A two-dimensional donor with Rashba and Dresselhaus couplings, in a Zeeman field

In effective atomic units, H = ½p² + 2σ_xp_y − σ_yp_x − 0.1σ_z − 1/r, with Pauli matrices σ. The Rashba and Dresselhaus constants are 1.5 and 0.5, with x along [110]. Enclose E, the lowest level with J_z = L_z + σ_z/2 ≡ 1/2 mod 2, in the 2D continuum.

Bounds, including intermediate ones, are rounded outwards (lower ones down, upper ones up). Gaps and percentages come from the printed numbers.

Without the attraction, H₀ has the lowest band ½p² − √((2p_y)² + p_x² + 0.1²). At its minimum the spin makes an angle with the field whose cosine is 0.025, and the energy is E₀ = −2²/2 − 0.1²/8 = −2.00125.

Absorbing the coupling into a matrix gauge field costs at most (1 + 4)/2, so the diamagnetic inequality gives E ≥ −2 − 2.5 − 0.1 = −4.6. Giving 0.245p² to the attraction puts its lowest level in this sector, n = 1/2, at −2/0.49. Then the band of H₀ − 0.245p² starts at −2²/1.02 − 0.51·0.1²/8 ≥ −3.923. Together, E ≥ −8.005. From above, the trial function e^(−λr) with n, m, spin = 1/2, 0, ↑ has ⟨H⟩ = 0.5λ² − 2λ − 0.1, and λ = 2 gives E ≤ −2.1.

To prove E ≥ ε, show that H − ε has no negative eigenvalue. For a share t of the kinetic energy, write H − ε = [t(p² + λ²)/2 − 1/r] + W. The bracket is diagonal in the Sturmians, which are Coulomb functions with the common exponent λ and ⟨1/r⟩ = 1. Its entries are tλn − 1, with n = radial nodes + |m| + ½, so only the first few are negative. If W ≥ 0, then W ≥ WP(PWP)⁻¹PW for any projector P (Aronszajn), and with P on a few Sturmians that leaves a finite matrix. For one function φ, with w = ⟨s, Wφ⟩ on each Sturmian s, the determinant changes sign, so that one negative eigenvalue is lifted, if ⟨φ, Wφ⟩ + Σw²/(tλn − 1) < 0. Sturmians left out of a table have w = 0.

Take t = 0.41, λ = 3 and ε = −5.24. Then the band of H₀ − 0.205p² starts at −2²/1.18 − 0.59·0.1²/8 ≥ −3.39057. That is at least ε + tλ²/2 = −3.395, so W ≥ 0. For the single Sturmian φ with n, m, spin = 1/2, 0, ↑,
  Wφ = [0.885/r + 0.74 + 2σ_xp_y − σ_yp_x − 0.1σ_z]φ.
The table has each operator's element between s and φ at λ = 1. By scaling, w is their sum with the weights 0.74/3 ≈ 0.24667, 2, −1 and −0.1/3 ≈ −0.033333, plus 0.885 for s = φ.
s (n, m, spin) | overlap | σ_xp_y | σ_yp_x | σ_z | w | tλn − 1 | w²/(tλn − 1)
1/2, 0, ↑ | 1/2 | 0 | 0 | 1/2 | 0.9917 | −0.385 | −2.554
3/2, 0, ↑ | −1/2 | 0 | 0 | −1/2 | −0.1067 | 0.845 | 0.01347
3/2, 1, ↓ | 0 | √2/4 | −√2/4 | 0 | 1.061 | 0.845 | 1.332
3/2, −1, ↓ | 0 | −√2/4 | −√2/4 | 0 | −0.3536 | 0.845 | 0.1480
The last column and ⟨φ, Wφ⟩ = 0.9917 add up to −0.069 < 0. That lifts the bracket's only negative entry, so E ≥ −5.24.

A mixture φ = Σ c·s does better, at t = 0.32, λ = 3 and ε = −4.48. Then the band of H₀ − 0.16p² starts at −2²/1.36 − 0.68·0.1²/8 ≥ −2.94203. That covers ε + tλ²/2 = −3.04. With ⟨X⟩ for ⟨s, Xφ⟩ at λ = 3,
  w = ⟨s, Wφ⟩ = 2.04·n·c − 0.02⟨1⟩ + 2⟨σ_xp_y⟩ − ⟨σ_yp_x⟩ − 0.1⟨σ_z⟩.
s (n, m, spin) | c | ⟨1⟩ | ⟨σ_xp_y⟩ | ⟨σ_yp_x⟩ | ⟨σ_z⟩ | w | tλn − 1 | w²/(tλn − 1)
1/2, 0, ↑ | 15 | 2.5000 | −1.7678 | 1.0607 | 2.5000 | 10.404 | −0.52 | −208.16
3/2, 0, ↑ | 0 | −2.5000 | 0 | 0 | −2.5000 | 0.30000 | 0.44 | 0.205
3/2, 1, ↓ | −4 | −2.0000 | 5.3033 | −5.3033 | 2.0000 | 3.5099 | 0.44 | 27.999
3/2, −1, ↓ | 1 | 0.50000 | −5.3033 | −5.3033 | −0.50000 | −2.2033 | 0.44 | 11.033
5/2, 0, ↑ | 0 | 0 | 1.76777 | −1.06066 | 0 | 4.5962 | 1.4 | 15.089
5/2, 1, ↓ | 0 | 1.1547 | 0 | 0 | −1.1547 | 0.092376 | 1.4 | 0.00610
5/2, −1, ↓ | 0 | −0.28868 | 0 | 0 | 0.28868 | −0.023094 | 1.4 | 3.81e-4
5/2, 2, ↑ | 0 | 0 | −3.4641 | −3.4641 | 0 | −3.4641 | 1.4 | 8.5714
5/2, −2, ↑ | 0 | 0 | −0.86603 | 0.86603 | 0 | −2.5981 | 1.4 | 4.8215
Here Σ cw = 139.8 and the last column sums to −140.4. Their total is negative, so E ≥ −4.48.

Now P takes all Sturmians with n ≤ N. The upper bound is Rayleigh–Ritz's in the same shells, with its own λ, and both are checked in interval arithmetic.
N | functions | λ | t | lower | upper | gap/binding | seconds, given λ
1/2 | 1 | 3 | 0.41 | −5.24 | −2.1 | 1.4 | 0.009
3/2 | 4 | 3 | 0.32 | −4.47 | −3.92 | 0.25 | 0.009
5/2 | 9 | 3 | 0.308 | −4.283 | −4.173 | 0.049 | 0.01
9/2 | 25 | 3 | 0.3 | −4.2431 | −4.2394 | 0.0017 | 0.01
13/2 | 49 | 3 | 0.3 | −4.241789 | −4.241679 | 4.9e-5 | 0.01
19/2 | 100 | 3 | 0.3 | −4.24175034 | −4.24174985 | 2.2e-7 | 0.02
The binding energy obeys 2.24049985 ≤ E₀ − E ≤ 2.24050034, and relative gaps use its lower end. The earlier lower bounds fall short of the best upper one by 16% (diamagnetic inequality), 168% (shared kinetic energy), 45% (one-function projection) and 11% (mixture).

Perturbation theory from −2 adds −0.1 at first order, and −2.5 (|m| = 1) at second order. Its total, −4.600, is below the best lower bound by 16% of the binding energy.

Keeping only the lowest angular momenta, at N = 13/2 and the same λ, with t searched afresh:
max abs(m) | its weight in ψ at N = 19/2 (uncertified) | lower | upper
0 | 0.6527 | −5.14 | −2.0
1 | 0.3003 | −4.39 | −4.05
2 | 0.0389 | −4.266 | −4.206
3 | 0.0071 | −4.2449 | −4.2375
4 | 8.3e-4 | −4.24222 | −4.24096

The best Ritz function's moments (uncertified), with the first trial's in brackets, are ⟨1/r⟩ ≈ 4.29 (4.00), ⟨r⟩ ≈ 0.456 (0.500), ⟨σ_xp_y⟩ ≈ −1.84 (0), ⟨σ_yp_x⟩ ≈ 0.445 (0) and ⟨σ_z⟩ ≈ 0.385 (1.00).

Other levels, bounded the same way:
sector | level | lower | upper | level − E ≥ | ≤
J_z ≡ −1/2 mod 2 | 1 | −4.1695 | −4.1694 | 0.0722 | 0.0724

The sector's lowest level of H + gσ_z is concave in g, and its slope is the mean ⟨σ_z⟩. So the chords between lower bounds at ±g and E ≤ −4.24174985 enclose that mean.
g | lower at g | lower at −g | mean ≥ | ≤
0.03 | −4.23030506 | −4.25340054 | 0.3814 | 0.3884
0.003 | −4.24059656 | −4.24290617 | 0.3844 | 0.3855
0.0003 | −4.24163487 | −4.24186583 | 0.3832 | 0.3866